Certified correlations of a spin-½ Heisenberg strip with three sites and one hexagon per cell

Each cell n ∈ ℤ has spins aₙ, bₙ and cₙ of length ½ (ħ = 1), and

H = Σₙ [0.75 aₙ·bₙ + aₙ·cₙ + cₙ·aₙ₊₂ + 0.25 bₙ·bₙ₊₁].

Bound the mean of O = bₙ·cₙ, averaged over n, in every ground state, and then other correlations.

Bounds are rounded outwards (lower ones down, upper ones up). Widths come from the printed bounds.

The spectrum of O runs from −0.75 to 0.25. A matrix-product state of bond dimension χ = 48 has energy at most U = −1.159 per cell. A ground state of H is a trial state for H + tΣₙO, so if that operator's energy is at least L(t), then t⟨O⟩ ≥ L(t) − U.

For t = 0.5, that operator is the sum of the translates of

K = 0.1 a₂·b₂ + 0.65 a₃·b₃ + 0.05 a₂·c₂ + 0.95 a₃·c₃ + c₁·a₃ + 0.15 b₁·b₂ + 0.1 b₂·b₃ + 0.05 b₁·c₁ + 0.15 b₂·c₂ + 0.3 b₃·c₃.

The lowest sectors of K begin at −1.194 for total spin 0, −1.206 for 1 and −1.197 for 2. So ⟨O⟩ ≥ (−1.206 + 1.159)/0.5 ≥ −0.094.

Averaged over translations, any state's density matrix on the consecutive sites a₁, b₁, c₁, a₂, b₂, c₂, a₃, b₃, c₃, a₄, b₄ (written a₁…b₄) has equal marginals on its first and last eight spins. Minimizing the energy over all such matrices, at round values of t picked with hindsight from the optimization below, gives:

t | L(t) | ⟨O⟩
−20 | −6.137 | ≤ 0.249
−10 | −3.643 | ≤ 0.249
−5 | −2.404 | ≤ 0.249
0.2 | −1.1928 | ≥ −0.169
0.5 | −1.155 | ≥ 0.008
1 | −1.205 | ≥ −0.046

With t optimized for each side, and shown rounded, the interval closes as follows. Each row rests on separate certificates, which are not printed. At infinite t, H drops out, which leaves a bound on O alone, such as an end of its spectrum. Widths are fractions of the operator's spectral range.

best cluster tried of each length, by L(0) | L(0) | best t (lower, upper) | ⟨O⟩ | width | time
b₁…a₃ | −1.737 | 1.94, −∞ | −0.378 to 0.25 | 63% | 0.05 s
c₁…c₃ | −1.285 | 0.52, −∞ | −0.120 to 0.25 | 37% | 0.06 s
b₁…c₃ | −1.242 | 0.425, −19 | −0.036 to 0.25 | 29% | 0.1 s
a₁…c₃ | −1.228 | 0.579, −8.4 | 0.013 to 0.249 | 24% | 0.2 s
a₁…a₄ | −1.228 | 0.588, −8.2 | 0.015 to 0.249 | 23% | 0.5 s
a₁…b₄ | −1.228 | 0.656, −8.2 | 0.020 to 0.249 | 23% | 3 s

Without any U, a₁…b₄ allows −0.75 to 0.25; with U = −0.74999 (χ = 1), −0.421 to 0.25; with U = −1.012 (χ = 2), −0.185 to 0.25; with U = −1.123 (χ = 4), −0.034 to 0.25; with U = −1.144 (χ = 8), −0.003 to 0.25.

The same method bounds other means. The last two columns, from the density matrix that gives L(0) and from the trial state, are uncertified.

operator | spectral range | proved on a₁…b₄ | width | at L(0) | trial state
aₙ·bₙ | 1 | −0.501 to −0.050 | 45% | −0.285 | −0.365
aₙ·cₙ | 1 | −0.642 to −0.223 | 42% | −0.455 | −0.401
bₙ·bₙ₊₁ | 1 | −0.497 to −0.121 | 38% | −0.416 | −0.334
bₙ·cₙ | 1 | 0.020 to 0.249 | 23% | 0.184 | 0.206
cₙ·aₙ₊₁ | 1 | −0.140 to 0.226 | 37% | 0.092 | 0.123
bₙ·aₙ₊₁ | 1 | −0.012 to 0.237 | 25% | 0.167 | 0.167
cₙ·bₙ₊₁ | 1 | −0.387 to 0.015 | 40% | −0.205 | −0.203
aₙ·aₙ₊₁ | 1 | −0.258 to 0.118 | 38% | −0.074 | −0.102
cₙ·cₙ₊₁ | 1 | −0.327 to 0.135 | 46% | −0.115 | −0.148

The signs of ⟨cₙ·aₙ₊₁⟩, ⟨bₙ·aₙ₊₁⟩, ⟨cₙ·bₙ₊₁⟩, ⟨aₙ·aₙ₊₁⟩ and ⟨cₙ·cₙ₊₁⟩ stay open.